Two electrons on a ring with a lattice of three wells

Two electrons (ħ = m = 1) move in the continuum on a ring of circumference 6, with −3 ≤ x ≤ 3, in the potential v(x) = −0.2 cos(πx). They have the softened Coulomb repulsion w(r) = 2/√(r² + 0.25) along the chord r = (6/π)|sin(πΔx/6)|. E is the lowest singlet without flux. What does a flux Φ of half a quantum do?

Bounds, including those on w and one-electron levels, are rounded outwards (lower ones down, upper ones up). Gaps come from the printed numbers.

The lowest one-electron levels are:
Φ | orbital | free wavenumber | energy to first order in v | certified at least
0 | 1 | 0 | 0 + 0 | −0.005
0 | 2, 3 | ±(1/3)π | 0.548 + 0 ± 0 | 0.541, 0.541
½ | 1, 2 | ±(1/6)π | 0.137 + 0 ± 0 | 0.132, 0.132
Dropping w gives E ≥ −2 × 0.005 = −0.010, and w ≥ w(6/π) ≥ 1.013 raises that to 1.003.

A preliminary trial state gives E ≤ 1.42. Bazley's inequality w ≥ P[P(w + c)⁻¹P]⁻¹P − c holds for any projection P and shift c > 0. If P keeps the orbital products with energy under the cutoff 1.42 + c, all others stay at or above 1.42, and a finite matrix gives the bound. For the orbitals (1,1) alone, ⟨w⟩ ≈ 1.799 would become 1/0.4436 − 0.7 ≈ 1.554 at c = 0.7. The cutoff 2.12 keeps six singlets and gives 1.418.

Rayleigh–Ritz gives upper bounds, and gaps are relative to w's effect, 1.43.
c | cutoff | states | lower | upper | gap | time
0.7 | 2.12 | 6 | 1.4184 | 1.4199 | 0.10% | 20 ms
3 | 4.42 | 15 | 1.41888 | 1.41908 | 0.014% | 20 ms
10 | 11.42 | 38 | 1.418981 | 1.419007 | 0.0018% | 30 ms
30 | 31.42 | 94 | 1.4189917 | 1.4189931 | 9.8×10⁻⁵% | 30 ms
So 1.4189917 ≤ E ≤ 1.4189931.

The same method encloses the other states.
state | bound without w | main orbitals and weight | lower | upper | minus E
lowest triplet at Φ = 0 | 0.536 | degenerate | 1.7343903 | 1.7343934 | [0.3153972, 0.3154017]
lowest singlet at Φ = ½ | 0.264 | degenerate | 1.6913762 | 1.6913776 | [0.2723831, 0.2723859]
lowest triplet at Φ = ½ | 0.264 | degenerate | 1.4621986 | 1.4622017 | [0.0432055, 0.0432100]
The flux raises the ground state by between 0.0432055 and 0.0432100. The ground state is a singlet at Φ = 0 and a triplet at Φ = ½.

Other repulsions give:
w | ground state at Φ = 0 | at Φ = ½ | shift
0.2/√(r² + 0.25) | singlet [0.16584, 0.16585] | triplet [0.38792, 0.38793] | [0.22207, 0.22209]
0.5/√(r² + 0.25) | singlet [0.40706, 0.40707] | triplet [0.57067, 0.57068] | [0.16360, 0.16362]
1/√(r² + 0.25) | singlet [0.77057, 0.77058] | triplet [0.87157, 0.87158] | [0.10099, 0.10101]
3/√(r² + 0.25) | singlet [2.02065, 2.02066] | triplet [2.04155, 2.04157] | [0.02089, 0.02092]